Casimir bounds for spins 1/2 on a polyhedron of 13 triangles and 3 pentagons

All 13 sites have spin s = 1/2. H = Σ J Sᵢ·Sⱼ over 27 bonds:
J = 3 on the path 7–8–…–13, 1–4, 1–12, 2–8, 2–12, 3–4, 3–8, 4–5, 4–6, 5–10, 6–10, 7–10, 10–13
J = 2 on 1–2, 1–3, 2–3, 5–6, 5–13, 6–7, 7–9, 9–11, 11–13
Bound E₀, the lowest of its 8192 energies, by splitting H into solvable pieces.

Bounds are rounded outwards (lower ones down, upper ones up). Gaps, the slack and its shares come from the printed numbers.

If H is a sum of pieces, E₀ is at least the sum of their lowest eigenvalues. S(A) sums the spins on the sites A, so S(A)² = Σ s(s+1) + 2Σ Sᵢ·Sⱼ. Two such spins of sizes a and b, coupled to c (written a ⊗ b → c), have S(A)·S(B) = [c(c+1) − a(a+1) − b(b+1)]/2. Images are under the 6 symmetries generated by (1 3)(5 6)(7 13)(8 12)(9 11) and (1 3 2)(4 8 12)(5 7 11)(6 9 13).

Minimizing each bond, E₀ ≥ −9×2×(1/2)×(1/2 + 1) − 18×3×(1/2)×(1/2 + 1) = −54. That would need S₁₀·S(5,6,7,9,11,13) = −6×0.75 = −4.5, below its minimum −2.

A star is a site with some of its neighbours. A linear program shares the couplings among stars:
  2 S₁₀·S(5,6,7,9,11,13) ≥ −2×(1/2)×(3 + 1) = −4
  S₁·S(2,3,4,12) ≥ −(1/2)×(2 + 1) = −1.5; likewise S₂·S(1,3,8,12) and S₃·S(1,2,4,8)
  2 S₄·S(1,3,5,6) ≥ −2×(1/2)×(2 + 1) = −3; likewise S₈·S(2,3,7,9) and S₁₂·S(1,2,11,13)
  S₅·S(4,6,10,13) ≥ −(1/2)×(2 + 1) = −1.5 [6 images]
Pairs in several pieces get their full J: 2×1 = 2 on 1–2, 5–6, 5–13; 2 + 1 = 3 on 1–4, 4–5, 5–10 (and pairs equivalent by symmetry). So E₀ ≥ −4 − 3×1.5 − 3×3 − 6×1.5 = −26.5. No weights do better: ⟨Sᵢ·Sⱼ⟩ = −0.5 on 1–2, 4–5; −0.25 on 1–4, 5–13; −5/12 on 5–6; −1/3 on 5–10 (and images) obeys all such inequalities at this energy. But it makes S(1,2,3)² = 2.25 + 2×(−3×0.5) = −0.75, below its minimum 0.75.

Adding triangles:
  S₁₀·S(5,6,7,9,11,13) ≥ −(1/2)×(3 + 1) = −2
  S₄·S(1,3,5,6) ≥ −(1/2)×(2 + 1) = −1.5; likewise S₈·S(2,3,7,9) and S₁₂·S(1,2,11,13)
  S(1,2,12)² ≥ (1/2)×(3/2) = 0.75; likewise S(1,3,4)² and S(2,3,8)²
  S(4,5,6)² ≥ (1/2)×(3/2) = 0.75; likewise S(7,8,9)² and S(11,12,13)²
  S(5,10,13)² ≥ (1/2)×(3/2) = 0.75; likewise S(6,7,10)² and S(9,10,11)²
Pairs in several pieces get their full J: 2 + 1 = 3 on 1–4, 4–5, 5–10 (and pairs equivalent by symmetry). Subtract the squares' s(s+1) terms, 27×0.75 = 20.25. So E₀ ≥ −2 − 3×1.5 + 3×0.75 + 3×0.75 + 3×0.75 − 20.25 = −20. Bicliques such as S(1,2)·S(3,12) gain nothing.

S(A)², S(B)² and S(A)·S(B) commute, so mixed pieces are solvable too, bonded or not:
  1.2 S₁₀·S(5,6,7,9,11,13) + 0.1 S(5,6,7,9,11,13)² is least at 1/2 ⊗ 3 → 5/2: 1.2×(−2) + 0.1×12 = −1.2
  −0.1 S(1,2)·S(4,5,11,13) + 0.05 S(4,5,11,13)² is least at 1 ⊗ 1 → 2: −0.1×1 + 0.05×2 = 0 [6 images]
  −0.1 S(5,6)·S(1,3,7,8) + 0.05 S(1,3,7,8)² is least at 1 ⊗ 1 → 2: −0.1×1 + 0.05×2 = 0 [6 images]
  1.6 S₄·S(1,3,5,6) + 0.2 S(1,3,5,6)² is least at 1/2 ⊗ 2 → 3/2: 1.6×(−1.5) + 0.2×6 = −1.2 [3 images]
  0.7 S(1,2,12)² ≥ 0.7×(1/2)×(3/2) = 0.525; likewise S(1,3,4)² and S(2,3,8)²
  0.6 S(4,5,6)² ≥ 0.6×(1/2)×(3/2) = 0.45; likewise S(7,8,9)² and S(11,12,13)²
  0.9 S(5,10,13)² ≥ 0.9×(1/2)×(3/2) = 0.675; likewise S(6,7,10)² and S(9,10,11)²
  −0.2 S₅·S₇ ≥ −0.2×(1/2)×(1/2) = −0.05; likewise S₅·S₁₁, S₆·S₉, S₆·S₁₃, S₇·S₁₁ and S₉·S₁₃
  −0.2 S₅·S₉ ≥ −0.2×(1/2)×(1/2) = −0.05; likewise S₆·S₁₁ and S₇·S₁₃
Pairs in several pieces get their full J: 1.4 + 0.4 + 2×0.1 = 2 on 1–2; 1.6 + 1.4 + 0.1 − 0.1 = 3 on 1–4; 0.4 + 0.1 − 5×0.1 = 0 on 1–5; 0.4 − 4×0.1 = 0 on 1–6; 0.1 − 0.1 = 0 on 1–7, 4–7, 4–9; 2×0.1 − 2×0.1 = 0 on 1–8; 1.6 + 1.2 + 2×0.1 = 3 on 4–5; 1.2 + 0.4 + 0.2 + 2×0.1 = 2 on 5–6; 0.2 + 0.1 − 0.1 − 0.2 = 0 on 5–7; 0.2 − 0.2 = 0 on 5–9; 1.8 + 1.2 = 3 on 5–10; 1.8 + 0.2 + 2×0.1 − 2×0.1 = 2 on 5–13 (and pairs equivalent by symmetry). Subtract the squares' s(s+1) terms, 25.2×0.75 = 18.9. So E₀ ≥ −1.2 − 3×1.2 + 3×0.525 + 3×0.45 + 3×0.675 − 6×0.05 − 3×0.05 − 18.9 = −19.2.

Any state's mean energy bounds E₀ from above. A collinear state with 4, 8, 10, 12 down frustrates 1–2, 1–3, 2–3, 5–6, 5–13, 6–7, 7–9, 9–11, 11–13 and gives −18×0.75 + 9×0.5 = −9. In a coupled state Sᵢ acts as gᵢS(A) (projection theorem), with g = 1 at first. Joining A to B adds the energy K times the product S(A)·S(B), where K = Σ J gᵢgⱼ over the bonds between them:
  Align S(1,3) to 1: g = 1/2, inner bonds 2×0.25 = 0.5.
  Align S(2,4) to 1: g = 1/2.
  Align S(6,13) to 1: g = 1/2.
  Align S(7,9) to 1: g = 1/2, inner bonds 2×0.25 = 0.5.
  S(1,3) with S(2,4), 1 ⊗ 1 → 0: product (0 − 2 − 2)/2 = −2, K = 2×2×(1/2)×(1/2) + 2×3×(1/2)×(1/2) = 2.5, energy −5.
  S₅ with S(6,13), 1/2 ⊗ 1 → 1/2: product (0.75 − 0.75 − 2)/2 = −1, K = 2×2×(1/2) = 2, energy −2; g scales by (0.75 − 1)/0.75 = −1/3 and 4/3.
  S(7,9) with S₈, 1 ⊗ 1/2 → 1/2: product (0.75 − 2 − 0.75)/2 = −1, K = 2×3×(1/2) = 3, energy −3; g scales by (2 − 1)/0.75 = 4/3 and −1/3.
  S(5,6,13) with S₁₁, 1/2 ⊗ 1/2 → 1: product (2 − 0.75 − 0.75)/2 = 0.25, K = 2×(2/3) = 4/3, energy 1/3; g scales by 1/2 and 1/2.
  S(5,6,11,13) with S₁₂, 1 ⊗ 1/2 → 1/2: product (0.75 − 2 − 0.75)/2 = −1, K = 3×(1/2) + 3×(1/3) = 2.5, energy −2.5; g scales by (2 − 1)/0.75 = 4/3 and −1/3.
  S(5,6,11,12,13) with S(7,8,9), 1/2 ⊗ 1/2 → 1: product (2 − 0.75 − 0.75)/2 = 0.25, K = 2×(4/9)×(2/3) + 2×(2/3)×(2/3) = 40/27, energy 10/27; g scales by 1/2 and 1/2.
  S(5…9,11,12,13) with S₁₀, 1 ⊗ 1/2 → 1/2: product (0.75 − 2 − 0.75)/2 = −1, K = 3×(−1/9) + 2×3×(2/9) + 3×3×(1/3) = 4, energy −4.
So E₀ ≤ 2×0.5 − 5 − 2 − 3 + 1/3 − 2.5 + 10/27 − 4 = −799/54, with S = 1/2 carried by S(5…13).

method | certified E₀ | relative gap to −15.963
27 bonds | ≥ −54.000 | 238%
+ 189 stars | ≥ −26.500 | 66%
+ 13 triangles | ≥ −20.000 | 25%
+ 12 bicliques | ≥ −20.000 | 25%
34 pieces as above | ≥ −19.200 | 20%
best mixed pieces found on pairs, ≤ 6 connected sites, stars or bicliques (0.1 s) | ≥ −18.814 | 18%
SDP, ⟨O†O⟩ ≥ 0 for O linear in the spins (17 moments, <0.1 s) | ≥ −28.651 | 79%
SDP, O quadratic (397 moments, 0.3 s) | ≥ −17.214 | 7.8%
collinear | ≤ −9.000 | 44%
coupled | ≤ −14.796 | 7.3%
diagonalization (blocks ≤ 572, 0.1 s) | −15.964 to −15.963 | 0

Uncertified ⟨Sᵢ·Sⱼ⟩, averaged over images, in one of the degenerate ground states (coupled state in brackets): −0.241 (−0.250) on 1–2, −0.198 (−0.167) on 1–4, −0.342 (−0.306) on 4–5, 0.014 (−0.028) on 5–6, −0.212 (−0.222) on 5–10, −0.179 (−0.105) on 5–13. The last split's slack, −15.963 + 19.2 = 3.237, divides among its pieces by how far their means in that state (from unrounded correlations) exceed their minima:
piece | mean | minimum | share with images
0.9 S(5,10,13)² | 0.94 | 0.675 | 25%
−0.1 S(1,2)·S(4,5,11,13) + 0.05 S(4,5,11,13)² | 0.095 | 0 | 18%
0.7 S(1,2,12)² | 0.683 | 0.525 | 15%
−0.1 S(5,6)·S(1,3,7,8) + 0.05 S(1,3,7,8)² | 0.074 | 0 | 14%
0.6 S(4,5,6)² | 0.547 | 0.45 | 9%
−0.2 S₅·S₇ | −0.011 | −0.05 | 7%
1.6 S₄·S(1,3,5,6) + 0.2 S(1,3,5,6)² | −1.138 | −1.2 | 6%
1.2 S₁₀·S(5,6,7,9,11,13) + 0.1 S(5,6,7,9,11,13)² | −1.08 | −1.2 | 4%
−0.2 S₅·S₉ | −0.011 | −0.05 | 4%
Rounding makes the shares total 102%.

Diagonalization finds S = 1/2 for the ground state. It puts other total spins, led by 3/2, above −15.641, so at least 0.322 higher.